Frustrating spins 5/2 on an edge-capped tetrahedron

All 5 sites have spin s = 5/2. H = Σ J Sᵢ·Sⱼ over 8 bonds:
J = 2 on 1–3, 2–3, 3–4
J = 1 on 1–5, 2–5
J = x on 1–2, 1–4, 2–4
As x rises from 0, bound the first point x* at which the ground state's total spin changes.

Bounds are rounded outwards (lower ones down, upper ones up), and the intercepts and slopes of the states' lines are rounded up. Percentages come from the printed bounds.

Write H = A + xB. For x ≤ 0, Lieb–Mattis applies to the sublattices {1,2,4} and {3,5}, of spins 3×5/2 = 15/2 and 2×5/2 = 5, so S = 5/2. Let E be the lowest energy with S = 5/2, and F that of the other 12 sectors. Certified diagonalization (<0.1 s) gives, at x = 0:
S | multiplets | energy ≥ | slope ⟨B⟩ ≤
1/2 | 45 | −46.021 | 4.429
3/2 | 84 | −51.483 | 10.870
5/2 | 111 | −56.980 | 18.489
7/2 | 120 | −54.145 | 18.286
9/2 | 115 | −50.334 | 18.170
11/2 | 100 | −45.437 | 18.185
The 7 sectors left out have energy ≥ −39.317.

Split B into solvable pieces, with S(…) summing spins:
  0.5 S(1,2,4)² ≥ 0.5×(1/2)×(3/2) = 0.375
Subtract the squares' s(s+1) terms, 1.5×8.75 = 13.125. So B ≥ 0.375 − 13.125 = −12.75. By Weyl, F ≥ −54.145 − 12.75x while E's state at x = 0 gives E ≤ −56.979 + 18.489x, so x* ≥ 2.834/31.239 ≥ 0.0907.

E and F are concave, so they lie above their chords and below their states' lines ⟨A⟩ + x⟨B⟩. The spin holds while one of E's lines is under F's chords, and has changed once one of F's lines is under E's chords. A coarse scan first finds the spin changed at x = 1, so start there.
x = 1: E ≥ −40.915 with line −46.153 + 5.239x, and F ≥ −42.378 (S = 3/2) with line −44.933 + 2.556x.
  −56.979 + 18.489x minus F's chord is −2.834 at 0 and 3.888 at 1, so x* ≥ 1×2.834/6.722 ≥ 0.42.
  −44.933 + 2.556x minus E's chord is 12.047 at 0 and −1.462 at 1, so x* ≤ 1×12.047/13.509 ≤ 0.90.
x = 0.7: E ≥ −44.405 with line −55.818 + 16.305x, and F ≥ −44.262 (S = 3/2) with line −50.496 + 8.908x.
  [0, 0.7] is safe: at worst, at 0.7, −44.404 < −44.262.
  −55.818 + 16.305x minus F's chord is −0.1425 at 0.7 and 2.865 at 1, so x* ≥ 0.7 + 0.3×0.1425/3.0075 ≥ 0.714.
  −50.496 + 8.908x minus E's chord is 0.1446 at 0.7 and −0.673 at 1, so x* ≤ 0.7 + 0.3×0.1446/0.8176 ≤ 0.754.
x = 0.77: E ≥ −43.308 with line −54.798 + 14.925x, and F ≥ −43.667 (S = 3/2) with line −49.87 + 8.058x.
  −55.818 + 16.305x minus F's chord is −0.1425 at 0.7 and 0.40385 at 0.77, so x* ≥ 0.7 + 0.07×0.1425/0.54635 ≥ 0.7182.
  −50.496 + 8.908x minus E's chord is 0.1446 at 0.7 and −0.32884 at 0.77, so x* ≤ 0.7 + 0.07×0.1446/0.47344 ≤ 0.7214.
x = 0.72: E ≥ −44.0818 with line −55.5929 + 15.9878x, and F ≥ −44.0857 (S = 3/2) with line −50.3482 + 8.6981x.
  −55.5929 + 15.9878x minus F's chord is −0.13944 at 0.7 and 0.004016 at 0.72, so x* ≥ 0.7 + 0.02×0.13944/0.143456 ≥ 0.7194.
  −50.3482 + 8.6981x minus E's chord is 0.14547 at 0.7 and −0.003768 at 0.72, so x* ≤ 0.7 + 0.02×0.14547/0.149238 ≤ 0.7195.

So 0.7194 ≤ x* ≤ 0.7195. The width is 0.014% of the lower end, and Weyl's bound reached 13% of that end. To first order in x, S = 3/2 would cross at (−51.483 + 56.98)/(18.489 − 10.87) ≈ 0.721. Classical spins start to cant near 0.667. Further diagonalization finds a ground state with S = 3/2 at x = 0.721, 1 and 1.5; S = 5/2 at x = 2 and 3; S = 7/2 at x = 5; S = 9/2 at x = 10.